Lower bounds from spin-reflection positivity for a C₁₂H₁₂ non-Kekulé diradical with one square in the Pariser–Parr–Pople model

The molecule is C₁₂H₁₂, with the SMILES [CH2]C(=C)C(=C)C1=CC(C([CH2])=C)=C1. Its 12 carbons, numbered in that order, have one π orbital each, and the 12 bonds are 1–2–3, 4–5, 6–7–8–9–10, 2–4, 4–6, 6–12, 8–12 and 9–11. The Hamiltonian is H = −t Σ hᵢⱼ + U Σ nᵢ↑nᵢ↓ + Σ Vᵢⱼ(nᵢ − 1)(nⱼ − 1), where hᵢⱼ = Σσ (c†ᵢσ cⱼσ + h.c.) hops along a bond. Here t = 2.4 eV and U = 11.13 eV. The geometry is idealized as flat, with bonds of 1.4 Å, regular rings, radial bonds from the rings and 120° angles in the chains; 1–2–4–5, 2–4–6–7 and 7–8–9–11 are trans. The last sum has each pair of atoms once. At r Å apart, Vᵢⱼ is the Mataga–Nishimoto form U/(1 + Ur/14.4) rounded to 0.01 eV, which at the shortest distances gives 5.35 eV at 1.40 Å, 4.40 eV at 1.98 Å and 3.87 eV at 2.425 Å.

E(M) is the lowest energy of this finite lattice model with 12 π electrons and Sᶻ = M, that is, with total spin at least M. We certify these energies and the spin gap.

Bounds are rounded outwards (lower ones down, upper ones up), unless marked ≈. Differences and percentages come from the printed numbers, and errors marked < are rounded up.

Atoms 1, 3, 4, 7, 9 and 12 form one sublattice, against six in the other, and we start from half the difference, M = 0. Exchange particles and holes for the down spins, with a sign on one sublattice. A state becomes a 924×924 matrix W, indexed by the occupations a of six up electrons and b of six down holes. H acts as L(W) = TW + WT + D∘W, where T is the spinless hopping, ∘ multiplies entries, and D(a, b) = ½Σᵢⱼ Vᵢⱼ(aᵢ − bᵢ)(aⱼ − bⱼ) with Vᵢᵢ = 11.13 eV. Moving one electron from atom 1 to 2 costs D = 11.13 − 5.35 = 5.78 eV. The matrix V has no eigenvalue below 4.49 eV, so the cross term −a·Vb is minus a Gram matrix.

Replacing a Hermitian W by |W| can't raise that term and changes no other, so some lowest state has W₀ ⪰ 0 (Lieb). If W ≻ 0 and L(W) ⪰ eW, then E(0) tr(W₀W) = tr(W₀L(W)) ≥ e tr(W₀W). This matrix form of Barta's bound needs only 924×924 factorizations for 853,776 amplitudes. The Hückel levels are ±5.721, ±4.580, ±3.394, ±1.974 and 0 (four times) eV. W = 1 has L(W) = 2T, so the lowest six give e ≈ 2×(−15.669) = −31.338 eV. The best determinant found gives −17.94062 eV and a converged Lanczos vector −19.47505 eV. Errors below are measured from the latter, as shares of the correlation energy between the two, 1.53443 eV.

The matrix exp(−βT) is a projected spin-density-wave state, and multiplying its entries by exp(−gD), a Jastrow factor, keeps it positive (β and g are in 1/eV). With tr W² = 1 and δ = 10⁻⁷ added to the diagonal, the largest e and the Rayleigh quotient bracket E(0) (a dash is below −100):

β | g = 0 | g = 0.02 | g = 0.05 | g = 0.07 | g = 0.1
0.15 | [−22.9, −15.2] | [−23.5, −14.3] | [−24.3, −12.9] | [−24.9, −11.9] | [−25.7, −10.5]
0.3 | [−78, −18.3] | [−30, −18.3] | [−21.3, −17.8] | [−21.9, −17.2] | [−22.9, −15.9]
0.4 | [–, −18.2] | [−61, −18.70] | [−21.5, −18.81] | [−20.9, −18.51] | [−21.9, −17.6]
0.7 | [–, −17.0] | [–, −18.0] | [−37, −19.01] | [−25.9, −19.22] | [−22.0, −18.95]
1.5 | [–, −15.8] | [–, −17.1] | [−62, −18.4] | [−43, −18.92] | [−34, −19.01]
3 | [–, −15.6] | [–, −16.9] | [−72, −18.3] | [−58, −18.81] | [−47, −18.95]

The best lower bound here, at β = 0.4 and g = 0.07, errs by 93%, and the best upper bound, at β = 0.7 and g = 0.07, by 17%. Lanczos vectors grown from W = 1 needn't be positive, so δ is tuned for their lower bounds.

steps | least eigenvalue of W | δ | E(0) ≥ | error | E(0) ≤ | error
4 | −0.01 | 0.03 | −23.16 | 240% | −16.906 | 167%
8 | −0.003 | 0.03 | −21.48 | 131% | −19.214 | 17%
12 | −0.002 | 0.01 | −23.61 | 269% | −19.414 | 4.0%
16 | −8×10⁻⁴ | 0.01 | −22.89 | 223% | −19.441 | 2.2%
24 | −5×10⁻⁴ | 0.003 | −20.84 | 89% | −19.4719 | 0.21%
32 | −10⁻⁴ | 0.001 | −20.09 | 40% | −19.47473 | 0.021%
48 | −5×10⁻⁶ | 10⁻⁴ | −19.58 | 6.8% | −19.47505 | <0.0007%

After 128 Lanczos steps, W's eigenvalues begin 0.503, 0.503, 0.304, 0.304 and 0.178. With δ = 10⁻⁹ it proves −19.47507 ≤ E(0) ≤ −19.47505 eV, in 15 s. Other sectors go the same way.

M | size of W | free electrons | E(M) ≥ | E(M) ≤ | E(M) − E(M − 1)
0 | 924 | −31.338 | −19.4751 | −19.4750 | –
1 | 792 | −31.338 | −19.4388 | −19.4387 | [0.0362, 0.0364]
2 | 495 | −31.338 | −19.0477 | −19.0476 | [0.3910, 0.3912]
3 | 220 | −27.390 | −16.8108 | −16.8107 | [2.2368, 2.2370]
4 | 66 | −20.602 | −12.5078 | −12.5077 | [4.3029, 4.3031]
5 | 12 | −11.442 | −6.8727 | −6.8726 | [5.6350, 5.6352]
6 | 1 | 0.000 | 0.0000 | 0.0000 | [6.8726, 6.8727]

So the ground state is a singlet, and the lowest state of higher spin is 0.0362 to 0.0364 eV above it, against 0.000 eV for free electrons.